A local average in the hard-core lattice gas on a three-dimensional net with coordination 4 and 5

The infinite net has sites A, B and C in each cell (x,y,z). The bonds are A–A(0,0,1), A–B, A–C, A–C(0,−1,0), B–B(0,0,1), B–C(−1,0,0), C–C(0,0,1) and their translates, where a bare letter means cell 0. Each site holds n = 0 or 1 particles. The Boltzmann weight has a factor (1 − nᵢnⱼ) for each bond and (1/2)^nᵢ for each site. Bound ⟨nᵢ⟩ on site A, averaged over the lattice's symmetries, in any periodic Gibbs state.

Bounds are rounded outwards (lower ones down, upper ones up), and the gaps between them come from the printed numbers.

Averaging over lattice symmetries keeps a state Gibbs. In a Gibbs state any finite set of free sites has Boltzmann probabilities given its boundary (the Dobrushin–Lanford–Ruelle equations), but the boundary's distribution is unknown. So any quantity's average lies between its least and greatest conditional mean, and terms that average to zero by symmetry may be added to it first. The tables give these conditional means, with one boundary state for each distinct row of means, and in each ⟨X⟩ is the wanted average. Boundary states that break an exclusion, or leave the free sites no allowed state, cannot occur and are left out.

Let site 0 = A be free, with the boundary 1 = A(0,0,1), 2 = A(0,0,−1), 3 = B, 4 = C, 5 = C(0,−1,0). Take X = n₀ and Y = (n₁ + n₂)/2. By symmetry ⟨X⟩ = ⟨Y⟩.
boundary | odds 0:1 | X | Y | X − (X − Y) | X − (1/4)(X − Y)
00000 | 2:1 | 1/3 | 0 | 0 | 1/4
00001 | 1:0 | 0 | 0 | 0 | 0
01000 | 1:0 | 0 | 1/2 | 0.500 | 0.125
11000 | 1:0 | 0 | 1 | 1.000 | 1/4
X − (X − Y) is least at 00000 and 00001, so ⟨X⟩ ≥ 0. X − (1/4)(X − Y) is greatest at 00000 and 11000, so ⟨X⟩ ≤ 1/4.

Let sites 0 = A and 1 = A(0,0,1) be free, with the boundary 2 = A(0,0,−1), 3 = B, 4 = C, 5 = C(0,−1,0), 6 = A(0,0,2), 7 = B(0,0,1), 8 = C(0,0,1), 9 = C(0,−1,1). Take X = (n₀ + n₁)/2, Y = (n₂ + n₄ + n₅ + n₆ + n₈ + n₉)/6, V = (n₀n₇ + n₁n₃)/2 and W = (n₂n₃ + n₆n₇)/2. By symmetry ⟨X⟩ = ⟨Y⟩ and ⟨V⟩ = ⟨W⟩.
boundary | odds 00:01:10 | X | Y | V | W | X − (3/5)(X − Y) + (1/5)(V − W) | X − (1/7)(X − Y) + (1/7)(V − W)
00000000 | 2:1:1 | 1/4 | 0 | 0 | 0 | 1/10 | 3/14
00000001 | 2:0:1 | 1/6 | 1/6 | 0 | 0 | 0.167 | 0.167
00000011 | 2:0:1 | 1/6 | 1/3 | 0 | 0 | 0.267 | 0.190
00000100 | 2:0:1 | 1/6 | 0 | 1/6 | 0 | 1/10 | 0.167
00000101 | 2:0:1 | 1/6 | 1/6 | 1/6 | 0 | 0.200 | 0.190
00000111 | 2:0:1 | 1/6 | 1/3 | 1/6 | 0 | 0.300 | 3/14
00001011 | 2:0:1 | 1/6 | 1/2 | 0 | 0 | 0.367 | 3/14
00001100 | 2:0:1 | 1/6 | 1/6 | 1/6 | 1/2 | 1/10 | 0.119
00001101 | 2:0:1 | 1/6 | 1/3 | 1/6 | 1/2 | 0.200 | 0.143
00001111 | 2:0:1 | 1/6 | 1/2 | 1/6 | 1/2 | 0.300 | 0.167
00010010 | 1:0:0 | 0 | 1/3 | 0 | 0 | 0.200 | 0.048
00010100 | 1:0:0 | 0 | 1/6 | 0 | 0 | 1/10 | 0.024
00011010 | 1:0:0 | 0 | 1/2 | 0 | 0 | 0.300 | 0.071
00011100 | 1:0:0 | 0 | 1/3 | 0 | 1/2 | 1/10 | −0.024
00011110 | 1:0:0 | 0 | 1/2 | 0 | 1/2 | 0.200 | 0
10001011 | 1:0:0 | 0 | 2/3 | 0 | 0 | 0.400 | 0.095
10001111 | 1:0:0 | 0 | 2/3 | 0 | 1/2 | 0.300 | 0.024
X − (3/5)(X − Y) + (1/5)(V − W) is least at 00000000, 00000100 and three other rows, so ⟨X⟩ ≥ 1/10. X − (1/7)(X − Y) + (1/7)(V − W) is greatest at 00000000, 00000111 and 00001011, so ⟨X⟩ ≤ 3/14.

Let sites 0 = A and 1 = B be free, with the boundary 2 = A(0,0,1), 3 = A(0,0,−1), 4 = C, 5 = C(0,−1,0), 6 = B(0,0,1), 7 = B(0,0,−1), 8 = C(−1,0,0). Take X = n₀, Y = (n₂ + n₃ + n₄ + n₅ + n₈)/5 and V = n₈. By symmetry ⟨X⟩ = ⟨Y⟩ and ⟨X⟩ = ⟨V⟩.
boundary | odds 00:01:10 | X | Y | V | X − (5/8)(X − Y) + (1/8)(X − V) | X − (5/16)(X − Y) + (1/16)(X − V)
0000000 | 2:1:1 | 1/4 | 0 | 0 | 1/8 | 0.188
0000001 | 2:0:1 | 1/3 | 1/5 | 1 | 0.167 | 1/4
0000010 | 2:0:1 | 1/3 | 0 | 0 | 0.167 | 1/4
0001000 | 2:1:0 | 0 | 1/5 | 0 | 1/8 | 0.063
0001001 | 1:0:0 | 0 | 2/5 | 1 | 1/8 | 0.063
0011000 | 2:1:0 | 0 | 2/5 | 0 | 0.250 | 0.125
0011001 | 1:0:0 | 0 | 3/5 | 1 | 0.250 | 0.125
0111000 | 2:1:0 | 0 | 3/5 | 0 | 0.375 | 0.188
0111001 | 1:0:0 | 0 | 4/5 | 1 | 0.375 | 0.188
1111000 | 2:1:0 | 0 | 4/5 | 0 | 0.500 | 1/4
1111001 | 1:0:0 | 0 | 1 | 1 | 0.500 | 1/4
X − (5/8)(X − Y) + (1/8)(X − V) is least at 0000000, 0001000 and 0001001, so ⟨X⟩ ≥ 1/8. X − (5/16)(X − Y) + (1/16)(X − V) is greatest at 0000001, 0000010 and two other rows, so ⟨X⟩ ≤ 1/4.

Using every such identity gives a linear program for the boundary states' probabilities. Each row below adds one set of free sites, which replaces any that it contains. Gaps are relative to |⟨nᵢ⟩|, which is 0.156 at the Monte Carlo estimate.
region added | unknowns | ⟨nᵢ⟩ ≥ | ⟨nᵢ⟩ ≤ | gap | time
each single site | 27 | 0.111 | 0.250 | 89% | 0.02 s
B, B(0,0,1) | 32 | 0.117 | 0.227 | 71% | 0.01 s
A, B | 50 | 0.125 | 0.223 | 63% | 0.02 s
A, A(0,0,1) | 88 | 0.125 | 0.185 | 38% | 0.04 s
B(0,0,−1), A, B | 146 | 0.130 | 0.185 | 35% | 0.05 s
B, B(0,0,1), B(0,0,2) | 183 | 0.130 | 0.185 | 35% | 0.07 s
B(0,0,−1), A, B, B(0,0,1) | 176 | 0.131 | 0.185 | 35% | 0.05 s
B(0,0,−1), C(−1,0,0), A, B, B(0,0,1) | 242 | 0.131 | 0.185 | 35% | 0.08 s
B(0,0,−1), C(−1,0,0), A, B, A(0,0,1), B(0,0,1) | 1,008 | 0.133 | 0.179 | 29% | 3 s
B(0,0,−1), C(−1,0,0), A, B, C(−1,0,1), A(0,0,1), B(0,0,1), B(0,0,2) | 784 | 0.133 | 0.179 | 29% | 1 s

In row 7, the range is [0.000, 0.334] from one region and its own symmetries alone, [0.129, 0.215] with identities between single sites and [0.130, 0.188] with those between pairs. The largest shifts, in total variation, that each neighbour alone can cause in a site's distribution sum to as much as 5×1/3 ≈ 1.67, so Dobrushin's criterion does not apply. With the weight (1/2)^(nᵢ) changed to w^(nᵢ), row 7 gives [0.092, 0.110] at w = 1/5, [0.115, 0.149] at w = 1/3, [0.140, 0.214] at w = 2/3 and [0.146, 0.234] at w = 4/5.